A particle in a polyiamond of 40 triangles

·· ·· ·· ·· ·· ▲A ·· ·· ·· ··
▲B ▼C ▲D ▼E ▲F ▼G ▲H ·· ·· ··
▼I ▲J ▼K ▲L ▼M ▲N ▼O ▲P ▼Q ▲R
▲S ▼T ▲U ▼V ▲W ▼X ▲Y ▼Z ▲a ··
▼b ▲c ▼d ▲e ▼f ▲g ▼h ▲i ▼j ··
·· ▼k ▲l ▼m ·· ▼n ·· ·· ·· ··

These equilateral triangles of side 1 are joined along their common edges. Bound the lowest eigenvalue λ₁ of the continuum −∇² with hard walls. Is the uncorrected Crouzeix–Raviart level a lower bound?

Bounds are rounded outwards (lower ones down, upper ones up), and the tabulated levels μ are rounded down. Gaps and percentages come from the printed numbers.

The area is 10√3, so Faber–Krahn gives λ₁ ≥ 1.048. Along the three lattice directions, chord lengths ℓ are at most (5, 5, 5) in L, V, W and f; (5, 5, 4) in K, M, N, O, U, X, d, e and g; (5, 4, 4) in D, F, G, H, J, P, T, Y, Z and h. Each chord costs at least π²/ℓ², |∇ψ|² is 2/3 of the three squared derivatives' sum, and no triangle, listed or not, has a smaller Σ1/ℓ² than the first, so λ₁ ≥ (2π²/3)(1/25 + 1/25 + 1/25) ≥ 0.7895.

Crouzeix–Raviart functions are linear on each triangle and match only at edge midpoints. Their lowest level μ obeys μu = 16u − 4s, where s sums u over the other edges of an edge's two triangles. By Collatz–Wielandt, the largest s/u for any positive u on the 50 inner edges bounds μ from below:

edge | u | s | s/u ≤
AG | 17 | 38 + 25 = 63 | 3.706
BC | 10 | 12 + 24 = 36 | 3.600
BI | 12 | 10 + 32 = 42 | 3.500
CD | 24 | 10 + 29 + 49 = 88 | 3.667
DE | 29 | 24 + 49 + 35 = 108 | 3.725
DK | 49 | 24 + 29 + 55 + 74 = 182 | 3.715
EF | 35 | 29 + 38 + 63 = 130 | 3.715
FG | 38 | 17 + 35 + 63 + 25 = 140 | 3.685
FM | 63 | 35 + 38 + 82 + 79 = 234 | 3.715
GH | 25 | 17 + 38 + 37 = 92 | 3.680
HO | 37 | 25 + 66 + 46 = 137 | 3.703
IJ | 32 | 12 + 55 + 50 = 117 | 3.657
JK | 55 | 49 + 32 + 50 + 74 = 205 | 3.728
JT | 50 | 32 + 55 + 35 + 64 = 186 | 3.720
KL | 74 | 49 + 55 + 82 + 90 = 276 | 3.730
LM | 82 | 63 + 74 + 90 + 79 = 306 | 3.732
LV | 90 | 74 + 82 + 85 + 93 = 334 | 3.712
MN | 79 | 63 + 82 + 66 + 84 = 295 | 3.735
NO | 66 | 37 + 79 + 84 + 46 = 246 | 3.728
NX | 84 | 79 + 66 + 90 + 77 = 312 | 3.715
OP | 46 | 37 + 66 + 26 + 42 = 171 | 3.718
PQ | 26 | 46 + 42 + 7 = 95 | 3.654
PZ | 42 | 46 + 26 + 55 + 29 = 156 | 3.715
QR | 7 | 26 | 3.715
ST | 35 | 50 + 16 + 64 = 130 | 3.715
Sb | 16 | 35 + 22 = 57 | 3.563
TU | 64 | 50 + 35 + 85 + 68 = 238 | 3.719
UV | 85 | 90 + 64 + 68 + 93 = 315 | 3.706
Ud | 68 | 64 + 85 + 45 + 57 = 251 | 3.692
VW | 93 | 90 + 85 + 90 + 82 = 347 | 3.732
WX | 90 | 84 + 93 + 82 + 77 = 336 | 3.734
Wf | 82 | 93 + 90 + 63 + 60 = 306 | 3.732
XY | 77 | 84 + 90 + 55 + 57 = 286 | 3.715
YZ | 55 | 42 + 77 + 57 + 29 = 205 | 3.728
Yh | 57 | 77 + 55 + 48 + 32 = 212 | 3.720
Za | 29 | 42 + 55 + 11 = 108 | 3.725
aj | 11 | 29 + 12 = 41 | 3.728
bc | 22 | 16 + 45 + 21 = 82 | 3.728
cd | 45 | 68 + 22 + 21 + 57 = 168 | 3.734
ck | 21 | 22 + 45 + 10 = 77 | 3.667
de | 57 | 68 + 45 + 63 + 36 = 212 | 3.720
ef | 63 | 82 + 57 + 36 + 60 = 235 | 3.731
em | 36 | 57 + 63 + 13 = 133 | 3.695
fg | 60 | 82 + 63 + 48 + 29 = 222 | 3.700
gh | 48 | 57 + 60 + 29 + 32 = 178 | 3.709
gn | 29 | 60 + 48 = 108 | 3.725
hi | 32 | 57 + 48 + 12 = 117 | 3.657
ij | 12 | 11 + 32 = 43 | 3.584
kl | 10 | 21 + 13 = 34 | 3.400
lm | 13 | 36 + 10 = 46 | 3.539

So μ ≥ 16 − 4×295/79 = 84/79, from MN. Liu's bound 1/λ₁ ≤ 1/μ + (0.1893h)² allows for what such functions miss on triangles of side h. With h = 1 it gives λ₁ ≥ 1.024. From above, take a continuous piecewise linear ψ with these values on the lattice with h = 1/2, where dots lie on the wall:

                         ·
                       ·   ·
     ·   ·   ·   ·   ·   2   ·
   ·   3   5   7   7   7   5   ·
 ·   3   7  11  13  13  11   7   ·   ·   ·
   ·   6  12  16  18  17  13   8   3   1   ·
     ·  10  16  20  20  18  13   7   ·   ·   ·
   ·   7  13  18  20  19  15  10   5   ·
 ·   4   9  14  16  16  14  11   6   2   ·
   ·   5   9  11  11   9   8   5   3   ·
     ·   4   6   6   ·   3   ·   ·   ·
       ·   2   3   ·   ·   ·
         ·   ·   ·       ·

With Σψ² = 7339 and Σψψ′ = 20220 over neighbouring pairs, λ₁ ≤ 32(22017 − 20220)/(22017 + 20220) ≤ 1.362. On finer meshes, the same two methods give:

h | edges | μ | lower | upper | gap/upper | time
1/2 | 220 | 1.2204 | 1.207 | 1.351 | 11% | 20 ms
1/4 | 920 | 1.254518 | 1.2510 | 1.3017 | 3.9% | 30 ms
1/8 | 3760 | 1.2674 | 1.2665 | 1.2853 | 1.5% | 80 ms
1/16 | 15200 | 1.272518 | 1.27229 | 1.27946 | 0.56% | 0.8 s (also bounding λ₂ to λ₅)

Given λ₂ ≥ 2.89 from the last mesh, Lehmann–Goerisch with 3217 quartic functions narrows this to 1.275838 ≤ λ₁ ≤ 1.275866.

At h = 1, μ ≈ 1.132. With λ₁ ≈ 1.27585, and from h = 1 to 1/16, μ/λ₁ − 1 is −11%, −4.3%, −1.7%, −0.66% and −0.26%. So μ isn't seen to exceed λ₁ on these meshes, though only Liu's term guarantees a bound. That term accounts for 19% of the slack at h = 1/2 and 6.4% at 1/16.